Two electrons in a double well, in one dimension

Two electrons (ħ = m = 1) move in the continuum on the whole line, in the potential v(x) = −3/cosh²(x + 1) − 3/cosh²(x − 1). They have the softened Coulomb repulsion w(r) = 0.5/√(r² + 1). E is the lowest singlet, and E′ the lowest triplet.

Bounds, including those on v, orbital energies and Onsager's cost, are rounded outwards (lower ones down, upper ones up). Gaps and the percentage recovered come from the printed numbers.

Cutting the line at ±6 with Neumann conditions can only lower E, and v ≥ −0.001 outside. With one or two electrons out there, their repulsion dropped and the rest bounded as below, the energy is at least −2.631 − 0.001 = −2.632 or −2 × 0.001 = −0.002. So a lower bound for |x| < 6 holds on the whole line, up to −2.632.

Inside the cuts, orbitals 1 to 3 have energies of at least −2.631, −2.001, −0.839. Dropping w gives E ≥ −2 × 2.631 = −5.262.

Onsager: w is positive definite, so the two electrons with countercharges 1 and 1 at −1 and 1 have energy ≥ 0, self-terms included. In place of their repulsion, v gains w(|x + 1|) + w(|x − 1|), at a cost of ½(2 + 1² + 1²)w(0) + w(2) ≤ 1.224. The new levels inside the cuts give E ≥ −2 × 1.928 − 1.224 = −5.080, recovering 50% of w's effect (about 0.361).

A preliminary trial state gives E ≤ −4.9. Bazley's inequality w ≥ P[P(w + c)⁻¹P]⁻¹P − c holds for any projection P and shift c > 0. If P keeps the orbital products with energy under the cutoff −4.9 + c, all others stay at or above −4.9, and a finite matrix gives the bound. For the orbitals (1,1) alone, ⟨w⟩ ≈ 0.368 would become 1/1.825 − 0.2 ≈ 0.348 at c = 0.2. The cutoff −4.7 keeps one singlet and gives −4.914. The final trial state's main configurations in the first eight orbitals have these uncertified weights.
orbitals | energy | in that matrix's lowest state | in the final trial state
(1,1) | −2 × 2.631 = −5.262 | 1.0000 | 0.9950
(2,2) | −2 × 2.001 = −4.002 | left out | 0.0039
(1,3) | −2.631 − 0.839 = −3.470 | left out | 0.0011
all others | – | under 0.0005 | under 0.0005

Rayleigh–Ritz with walls at ±6 gives upper bounds, and gaps are relative to w's effect, 0.361.
c | cutoff | Neumann states | lower | upper | gap | time
0.2 | −4.7 | 1 | −4.914 | −4.893 | 5.8% | 30 ms
2 | −2.9 | 4 | −4.90104 | −4.90045 | 0.16% | 30 ms
3 | −1.9 | 11 | −4.90087 | −4.90055 | 0.089% | 30 ms
5 | 0.1 | 30 | −4.900812 | −4.900768 | 0.012% | 30 ms
10 | 5.1 | 94 | −4.9008004 | −4.9007963 | 0.0011% | 30 ms
At the fixed cutoff 0.1, c = 0.25 gives −4.901196, c = 2.5 gives −4.900851, c = 5 gives −4.900812 and c = 5.5 gives only the omitted states' 0.1 − 5.5 = −5.4. Altogether −4.9008004 ≤ E ≤ −4.9007963.

The same method encloses the other state.
state | bound without w (inside the cuts) | main orbitals and weight | lower | upper | minus E
lowest triplet | −4.632 | (1,2), over 99% | −4.3759011 | −4.3758973 | [0.5248952, 0.5249031]

Other repulsions give:
w | E | E′ − E
0.05/√(r² + 1) | [−5.22497, −5.22495] | [0.61986, 0.61989]
0.125/√(r² + 1) | [−5.17016, −5.17015] | [0.60357, 0.60359]
0.25/√(r² + 1) | [−5.07949, −5.07948] | [0.57680, 0.57682]
0.75/√(r² + 1) | [−4.72586, −4.72584] | [0.47533, 0.47536]